Completing the square for a sextic potential in three dimensions

(a) A particle in three dimensions has H = −∇² + V with V = r⁶/2 − r⁴/2 + r²/2 (ħ²/2m = 1). E₀ is its lowest energy with angular momentum ℓ = 2. Bound E₀ from below by factorizing H, and from above by a trial state.
(b) As in (a), with V = 2r⁶ − r⁴/2 + r²/2.
(c) As in (a), with V = 4r⁶ − r⁴/2 + r²/2.

Bounds are rounded outwards (lower ones down, upper ones up). Gaps, and the percentages by which bounds miss, come from the rounded numbers as printed.

(a) Writing ψ = r²Yf(r), with Y a spherical harmonic, makes f a radial function in 7 dimensions, with ∇²f = f″ + 6f′/r and weight r⁶.

For real W(r), integrating ‖f′ + Wf‖² by parts gives H = A†A + U, with A = d/dr + W and U = V + div W − W², where div W = W′ + 6W/r (it is enough to treat f that vanish near r = 0). As A†A ≥ 0, E₀ ≥ inf U, and a number lies under U if the difference can be written with no negative term.

With W = ar, U = r⁶/2 − r⁴/2 + (1/2 − a²)r² + 7a, and inf U is largest near a = 1.92. For W = 2r,
  div W = 14 and W² = 4r²
  U = r⁶/2 − r⁴/2 − 7r²/2 + 14
  U − 71/8 = r⁶/2 − r⁴/2 − 7r²/2 + 41/8 = (r² − 2)²(r²/2 + 1) + (1/2)(r² − 3/2)² ≥ 0
so E₀ ≥ 71/8 > 8.87.

Upper bound. The mean energy of any trial state is at least E₀. The state f = e^(−ar²/2) has ⟨rⁿ⁺²⟩/⟨rⁿ⟩ = (n + 7)/(2a), and kinetic energy 7a/2. So ⟨H⟩ = 7a/2 + 693/(16a³) − 63/(8a²) + 7/(4a), which has a minimum near a = 2.33, and a = 5/2 gives E₀ ≤ 35/4 + 693/250 − 63/50 + 7/10 = 5481/500 < 10.97.

A more flexible state does better. Take f = (1 + r²)φ with φ = e^(−3r²/2), so that f′/φ = −3r³ − r. Averaging over the normalized φ², ⟨rⁿ⁺²⟩/⟨rⁿ⟩ = (n + 7)/6, so ⟨r²⟩ = 7/6, ⟨r⁴⟩ = 7/4, ⟨r⁶⟩ = 77/24, ⟨r⁸⟩ = 1001/144 and ⟨r¹⁰⟩ = 5005/288. Then
  norm = ⟨r⁴ + 2r² + 1⟩ = 7/4 + 7/3 + 1 = 61/12
  kinetic = ⟨9r⁶ + 6r⁴ + r²⟩ = 231/8 + 21/2 + 7/6 = 973/24
  potential = ⟨r¹⁰/2 + r⁸/2 + r⁴/2 + r²/2⟩ = 5005/576 + 1001/288 + 7/8 + 7/12 = 7847/576
and E₀ ≤ (973/24 + 7847/576)/(61/12) = 31199/2928 < 10.66.

So 8.87 ≤ E₀ ≤ 10.66, a gap of 17% of the height above the bottom of the well. Numerically (uncertified) E₀ ≈ 10.568. On the same scale the lower bound misses it by 16%, and the upper bounds 10.97 and 10.66 by 3.8% and 0.87%. In the numerical state, ⟨A†A⟩ makes up 16% of E₀ − 71/8 and ⟨U − 71/8⟩ the other 84%.

(b) With W = ar, U = 2r⁶ − r⁴/2 + (1/2 − a²)r² + 7a, and inf U is largest near a = 2.87. For W = 3r,
  div W = 21 and W² = 9r²
  U = 2r⁶ − r⁴/2 − 17r²/2 + 21
  U − 67/5 = 2r⁶ − r⁴/2 − 17r²/2 + 38/5 = 2r²(r² − 5/4)² + (9/2)(r² − 31/24)² + 59/640 ≥ 0
so E₀ ≥ 67/5 = 13.4.

Upper bound. The state f = e^(−ar²/2) has ⟨rⁿ⁺²⟩/⟨rⁿ⟩ = (n + 7)/(2a), and kinetic energy 7a/2. So ⟨H⟩ = 7a/2 + 693/(4a³) − 63/(8a²) + 7/(4a), which has a minimum near a = 3.43, and a = 7/2 gives E₀ ≤ 49/4 + 198/49 − 9/14 + 1/2 = 3165/196 < 16.15.

A more flexible state does better. Take f = (1 + 3r²)φ with φ = e^(−9r²/4), so that f′/φ = 3r/2 − 27r³/2. Averaging over the normalized φ², ⟨rⁿ⁺²⟩/⟨rⁿ⟩ = (n + 7)/9, so ⟨r²⟩ = 7/9, ⟨r⁴⟩ = 7/9, ⟨r⁶⟩ = 77/81, ⟨r⁸⟩ = 1001/729 and ⟨r¹⁰⟩ = 5005/2187. Then
  norm = ⟨9r⁴ + 6r² + 1⟩ = 7 + 14/3 + 1 = 38/3
  kinetic = ⟨729r⁶/4 − 81r⁴/2 + 9r²/4⟩ = 693/4 − 63/2 + 7/4 = 287/2
  potential = ⟨18r¹⁰ + 15r⁸/2 + 7r⁶/2 + 5r⁴/2 + r²/2⟩ = 10010/243 + 5005/486 + 539/162 + 35/18 + 7/18 = 13888/243
and E₀ ≤ (287/2 + 13888/243)/(38/3) = 97517/6156 < 15.85.

So 13.40 ≤ E₀ ≤ 15.85, a gap of 16% of the height above the bottom of the well. Numerically (uncertified) E₀ ≈ 15.728. On the same scale the lower bound misses it by 15%, and the upper bounds 16.15 and 15.85 by 2.7% and 0.78%. In the numerical state, ⟨A†A⟩ makes up 15% of E₀ − 67/5 and ⟨U − 67/5⟩ the other 85%.

(c) With W = ar, U = 4r⁶ − r⁴/2 + (1/2 − a²)r² + 7a, and inf U is largest near a = 3.44. For W = 3r,
  div W = 21 and W² = 9r²
  U = 4r⁶ − r⁴/2 − 17r²/2 + 21
  U − 63/4 = 4r⁶ − r⁴/2 − 17r²/2 + 21/4 = 4r²(r² − 1)² + (15/2)(r² − 5/6)² + 1/24 ≥ 0
so E₀ ≥ 63/4 = 15.75.

Upper bound. The state f = e^(−ar²/2) has ⟨rⁿ⁺²⟩/⟨rⁿ⟩ = (n + 7)/(2a), and kinetic energy 7a/2. So ⟨H⟩ = 7a/2 + 693/(2a³) − 63/(8a²) + 7/(4a), which has a minimum near a = 4.12, and a = 4 gives E₀ ≤ 14 + 693/128 − 63/128 + 7/16 = 1239/64 < 19.360.

A more flexible state does better. Take f = (1 + 11r²/4)φ with φ = e^(−11r²/4), so that f′/φ = −121r³/8. Averaging over the normalized φ², ⟨rⁿ⁺²⟩/⟨rⁿ⟩ = (n + 7)/11, so ⟨r²⟩ = 7/11, ⟨r⁴⟩ = 63/121, ⟨r⁶⟩ = 63/121, ⟨r⁸⟩ = 819/1331 and ⟨r¹⁰⟩ = 12285/14641. Then
  norm = ⟨121r⁴/16 + 11r²/2 + 1⟩ = 63/16 + 7/2 + 1 = 135/16
  kinetic = ⟨14641r⁶/64⟩ = 7623/64
  potential = ⟨121r¹⁰/4 + 583r⁸/32 + 161r⁶/32 + 9r⁴/4 + r²/2⟩ = 12285/484 + 43407/3872 + 10143/3872 + 567/484 + 7/22 = 78799/1936
and E₀ ≤ (7623/64 + 78799/1936)/(135/16) < 18.941.

So 15.750 ≤ E₀ ≤ 18.941, a gap of 17% of the height above the bottom of the well. Numerically (uncertified) E₀ ≈ 18.8511. On the same scale the lower bound misses it by 16%, and the upper bounds 19.360 and 18.941 by 2.7% and 0.48%. In the numerical state, ⟨A†A⟩ makes up 35% of E₀ − 63/4 and ⟨U − 63/4⟩ the other 65%.